An organic radical with 14 nuclei, in a field

An electron spin 1/2 has H = 20 Sᶻ + Σ A S·I (model values, MHz) with 4 × ¹H (I = 1/2, A = 8), 6 × ¹H (I = 1/2, A = 5) and 4 × ¹³C (I = 1/2, A = −2). Bound the lowest energy E at M = Sᶻ + Σ Iᶻ = −9/2, 1/2 and 7/2.

Bounds are rounded outwards (lower ones down, upper ones up), and the pieces' minima and the coefficients in Hψ/ψ are rounded down. Gains and percentages come from the printed bounds.

A star of bonds has no sign problem, so by Perron–Frobenius each group's total spin K is maximal in the lowest state, K = (2, 3, 2). Give each a piece A S·K + βSᶻ − μm, with m = Sᶻ + Kᶻ. These sum to H − μM if Σβ = 20 + 2μ, and then E ≥ μM + the sum of their minima. Their lower Breit–Rabi levels are −A/4 − μm − ½√(A²(K+½)² + 2Aβm + β²), or AK/2 ± β/2 − μm in the stretched states m = ±(K+½). With μ = 0, β = (13, 7, 0) gives E ≥ −16.841 − 12.764 − 2.000 = −31.605 at every M.

Barta's bound is E ≥ min Hψ/ψ for any ψ > 0, with the off-diagonal elements made negative. View a group as 2K qubits with n up, and take ψ = Π zⁿ. To the diagonal energy, flip-flops add −Σ|A|z(2K − n)/2 with the electron up, and −Σ|A|n/(2z) with it down.

M = −9/2. The basis state Sᶻ = −1/2, Kᶻ = (1, −3, −2) gives E ≤ −(20 + 8×1 − 5×3 + 2×2)/2 = −8.5. With μ = −2 the minima are:
  A = 8, β = 9.2, at m = −1/2: −2 − 1 − ½√(20² − 73.6 + 9.2²) ≥ −13.138
  A = 5, β = 11.5, at m = −3/2: −1.25 − 3 − ½√(17.5² − 172.5 + 11.5²) ≥ −12.405
  A = −2, β = −4.7, at m = −3/2: 0.5 − 3 − ½√(5² − 28.2 + 4.7²) ≥ −4.674
So E ≥ −13.138 − 12.405 − 4.674 + 9 = −21.217. With z = (0.78, 0.38, 0.099), Hψ/ψ is at least:
  electron up, Σn = 2: −22.076 + 7.12n₁ + 3.45n₂ − 0.901n₃, least at (0, 0, 2): −23.878
  electron down, Σn = 3: 3.5 − 9.129n₁ − 9.079n₂ − 9.102n₃, least at (3, 0, 0): −23.887
So E ≥ −23.887 by Barta. Diagonalizing 16 states certifies [−18.0599, −18.0598], with ⟨Kᶻ⟩ ≈ (−0.57, −1.89, −1.90).

M = 1/2. The basis state Sᶻ = −1/2, Kᶻ = (2, 1, −2) gives E ≤ −(20 + 8×2 + 5×1 + 2×2)/2 = −22.5. With μ = −1.3 the minima are:
  A = 8, β = 8, at m = 3/2: −2 + 1.95 − ½√(20² + 192 + 8²) ≥ −12.857
  A = 5, β = 13, at m = 3/2: −1.25 + 1.95 − ½√(17.5² + 195 + 13²) ≥ −12.245
  A = −2, β = −3.6, at m = −3/2: 0.5 − 1.95 − ½√(5² − 21.6 + 3.6²) ≥ −3.473
So E ≥ −12.857 − 12.245 − 3.473 − 0.65 = −29.225. With z = (1.56, 1.8, 1), Hψ/ψ is at least:
  electron up, Σn = 7: −59.46 + 10.24n₁ + 7n₂, least at (0, 3, 4): −38.46
  electron down, Σn = 8: 3.5 − 6.565n₁ − 3.889n₂, least at (4, 4, 0): −38.316
So E ≥ −38.46 by Barta. Diagonalizing 45 states certifies [−26.8551, −26.8550], with ⟨Kᶻ⟩ ≈ (1.41, 1.42, −1.93).

M = 7/2. The basis state Sᶻ = −1/2, Kᶻ = (2, 3, −1) gives E ≤ −(20 + 8×2 + 5×3 + 2×1)/2 = −26.5. With μ = 0.5 the minima are:
  A = 8, β = 11, at m = 3/2: −2 − 0.75 − ½√(20² + 264 + 11²) ≥ −16.759
  A = 5, β = 6, at m = 5/2: −1.25 − 1.25 − ½√(17.5² + 150 + 6²) ≥ −13.594
  A = −2, β = 4, at m = −3/2: 0.5 + 0.75 − ½√(5² + 24 + 4²) ≥ −2.782
So E ≥ −16.759 − 13.594 − 2.782 + 1.75 = −31.385. With z = (2.69, 4.91, 15.8), Hψ/ψ is at least:
  electron up, Σn = 10: −183.39 + 14.76n₁ + 14.775n₂ + 14.8n₃, least at (4, 6, 0): −35.7
  electron down, Σn = 11: 3.5 − 5.487n₁ − 3.01n₂ + 0.936n₃, least at (4, 6, 1): −35.572
So E ≥ −35.7 by Barta. Diagonalizing 25 states certifies [−28.6294, −28.6293], with ⟨Kᶻ⟩ ≈ (1.96, 2.96, −0.96).

Each bound's distance from the upper end of E's enclosure, relative to that end's gain below the basis state. The last two bounds optimize a log ψ that is quadratic in the n's:
M | gain | pieces | Barta | quadratic, lower | quadratic, upper
−9/2 | 9.5598 | 33% | 61% | −18.103 (0.45%) | −18.0596 (<0.01%)
1/2 | 4.355 | 54% | 266% | −27.18 (7.5%) | −26.8510 (0.092%)
7/2 | 2.1293 | 129% | 332% | −29.06 (20%) | −28.6263 (0.14%)